Handy–Bessis bounds for the potential 0.5/r + 6r + r⁶ (three dimensions, ℓ = 0)

A particle in three dimensions has H = ½p² + V(r), with V = 0.5/r + 6r + r⁶ and ħ = m = 1. Its angular momentum is ℓ = 0. Bound the lowest level of this sector, E₀.

Bounds, including derived ones, are rounded outwards (lower ones down, upper ones up). Widths come from the printed numbers.

The reduced radial function u obeys −0.5u″ + Uu = Eu, with U = V, and vanishes at the origin like r. The lowest state has no node, so μₜ = ∫rᵗ Gu dr, with G = r, are the moments of a positive measure. For a test function Gh, (H − E)Gh = GR with
  R = −0.5h″ − r⁻¹h′ + (r⁶ + 6r + 0.5r⁻¹ − E)h.
At E = E₀, ∫GRu dr = 0. Taking h = rᵗ gives
  μₜ₊₆ + 6μₜ₊₁ − Eμₜ + 0.5μₜ₋₁ − 0.5t(t + 1)μₜ₋₂ = 0
With μ₀ = 1, in terms of E, μ₁, μ₋₁, μ₂, μ₃ and μ₄,
  μ₆ = E − 6μ₁ − 0.5μ₋₁
  μ₇ = −0.5 + Eμ₁ + μ₋₁ − 6μ₂
  μ₈ = 3 − 0.5μ₁ + Eμ₂ − 6μ₃
  μ₉ = 6μ₁ − 0.5μ₂ + Eμ₃ − 6μ₄

Their Hankel matrix must be positive, also when weighted by r⁻¹. For instance,
  μ₄μ₆ − μ₅² = Eμ₄ − 6μ₁μ₄ − 0.5μ₄μ₋₁ − μ₅² ≥ 0
  μ₅μ₇ − μ₆² = −E² + 12Eμ₁ − 0.5μ₅ + Eμ₋₁ − 36μ₁² + Eμ₁μ₅ − 6μ₁μ₋₁ − 6μ₂μ₅ + μ₅μ₋₁ − 0.25μ₋₁² ≥ 0
Where that fails, some h has R > 0, which the integral above forbids at E₀. At E = 6.4,
  h = r² − 3r + 2.4
  h′ = 2r − 3
  h″ = 2
  R = r⁸ − 3r⁷ + 2.4r⁶ + 6r³ − 24.4r² + 34.1r − 19.86 + 4.2r⁻¹
R is positive for r > 0, with minimum 0.16 at r ≈ 0.600. As h > 0 too, the local energy E + R/h exceeds E, and E₀ > 6.4 (Barta).
At E = 7.8,
  h = r⁴ − 4.3r³ + 5.7r² − 1.3r − 1.41
  h′ = 4r³ − 12.9r² + 11.4r − 1.3
  h″ = 12r² − 25.8r + 11.4
  R = r¹⁰ − 4.3r⁹ + 5.7r⁸ − 1.3r⁷ − 1.41r⁶ + 6r⁵ − 33.6r⁴ + 68.24r³ − 64.41r² + 30.33r − 6.752 + 0.595r⁻¹
R is positive for r > 0, with minimum 0.019 at r ≈ 0.769. Here h changes sign at r ≈ 1.45. Kept only where h < 0, so that hR < 0, the test function is a trial state of energy below E, so E₀ < 7.8.
The table has the best bounds found as more moments are used, each with an exactly checked h. Diagonalization guides the search for E. The interval's width is relative to the first excitation energy in this sector, E₁ − E₀ ≈ 7.28.

moments up to | matrix size | E₀ | width | seconds
r⁶ | 4 | ≥ 3.4 | — | 0.03
r⁸ | 5 | ≥ 6.7 | — | 0.03
r¹⁰ | 6 | [6.7, 7.71] | 0.14 | 0.05
r¹² | 7 | [7.519, 7.66] | 0.019 | 0.06
r¹⁴ | 8 | [7.5574, 7.574] | 0.0023 | 0.08
r¹⁶ | 9 | [7.5586, 7.5635] | 6.7×10⁻⁴ | 0.09
r²⁰ | 11 | [7.56182, 7.561949] | 1.8×10⁻⁵ | 0.1
r²⁴ | 13 | [7.5619218, 7.5619274] | 7.7×10⁻⁷ | 0.2
r²⁸ | 15 | [7.56192606, 7.56192627] | 2.9×10⁻⁸ | 0.3

With moments up to r¹²: without the matrix weighted by r⁻¹, only E₀ ≥ −3.6 is found. Any positive factor may multiply both the measure and the test function, which changes the recursion. With moments up to r¹², and factors scaled to the diagonalized state's size:

factor | E₀ | width
exp(−r) | [7.524, 7.573] | 0.0067
exp(−2r) | [7.49, 7.592] | 0.014
exp(−6r) | [7.31, 7.64] | 0.045
exp(−0.7r²) | [7.539, 7.581] | 0.0058
exp(−2r²) | [7.532, 7.568] | 0.0049
exp(−4r²) | [5.9, 7.99] | 0.29

With the factor exp(−2r²),
  R = −0.5h″ + (4r − r⁻¹)h′ + (r⁶ − 8r² + 6r + 6 + 0.5r⁻¹ − E)h
  μₜ₊₆ − 8μₜ₊₂ + 6μₜ₊₁ + [2(2t + 3) − E]μₜ + 0.5μₜ₋₁ − 0.5t(t + 1)μₜ₋₂ = 0
At E = 7.3,
  h = r² + 1.6
  h′ = 2r
  h″ = 2
  R = r⁸ + 1.6r⁶ − 8r⁴ + 6r³ − 6.1r² + 10.1r − 5.08 + 0.8r⁻¹
R is positive for r > 0, with minimum 0.13 at r ≈ 0.343. Also h > 0, so E₀ > 7.3.
At E = 7.7,
  h = r⁴ − 2.3r³ + 1.5r² − r − 1
  h′ = 4r³ − 6.9r² + 3r − 1
  h″ = 12r² − 13.8r + 3
  R = r¹⁰ − 2.3r⁹ + 1.5r⁸ − r⁷ − 9r⁶ + 24.4r⁵ − 11.5r⁴ − 6.19r³ + 0.3r² + 6.25r − 3.3 + 0.5r⁻¹
R is positive for r > 0, with minimum 0.019 at r ≈ 0.400. Here h changes sign at r ≈ 1.93, so E₀ < 7.7.

moments up to | E₀ with this factor | width | seconds
r⁶ | ≥ 5.0 | — | 0.03
r⁸ | [7.40, 8.7] | 0.18 | 0.04
r¹⁰ | [7.44, 7.65] | 0.029 | 0.05
r¹² | [7.532, 7.568] | 0.0049 | 0.06
r¹⁴ | [7.5605, 7.5667] | 8.5×10⁻⁴ | 0.08
r¹⁶ | [7.56154, 7.5626] | 1.5×10⁻⁴ | 0.1
r²⁰ | [7.561919, 7.561953] | 4.7×10⁻⁶ | 0.2
r²⁴ | [7.5619253, 7.56192639] | 1.5×10⁻⁷ | 0.2

Together, these bounds put E₀ in [7.56192606, 7.56192627].

Let E* be the lowest level for ℓ = 1. With test functions r² exp(−2r²) h,
  R = −0.5h″ + (4r − 2r⁻¹)h′ + (r⁶ − 8r² + 6r + 10 + 0.5r⁻¹ − E)h
  μₜ₊₆ − 8μₜ₊₂ + 6μₜ₊₁ + [2(2t + 5) − E]μₜ + 0.5μₜ₋₁ − 0.5t(t + 3)μₜ₋₂ = 0
  μ₆ = −10 + E − 6μ₁ − 0.5μ₋₁ + 8μ₂
  μ₇ = −0.5 − 14μ₁ + Eμ₁ + 2μ₋₁ − 6μ₂ + 8μ₃
  μ₈ = 5 − 0.5μ₁ − 18μ₂ + Eμ₂ − 6μ₃ + 8μ₄
At E = 10.5,
  h = r² + 1.9
  h′ = 2r
  h″ = 2
  R = r⁸ + 1.9r⁶ − 8r⁴ + 6r³ − 7.7r² + 11.9r − 5.95 + 0.95r⁻¹
R is positive for r > 0, with minimum 0.087 at r ≈ 0.972. Also h > 0, so E* > 10.5.
At E = 10.83,
  h = r⁴ − 2.4r³ + 1.7r² − 0.87r − 0.826
  h′ = 4r³ − 7.2r² + 3.4r − 0.87
  h″ = 12r² − 14.4r + 3.4
  R = r¹⁰ − 2.4r⁹ + 1.7r⁸ − 0.87r⁷ − 8.826r⁶ + 25.2r⁵ − 12.83r⁴ − 9.148r³ − 1.623r² + 14.7361r − 8.24942 + 1.327r⁻¹
R is positive for r > 0, with minimum 0.0061 at r ≈ 0.940. Here h changes sign at r ≈ 1.87, so E* < 10.83.
Moments up to r²⁴ put E* in [10.7637597, 10.7637613], and E* − E₀ in [3.20183343, 3.20183524].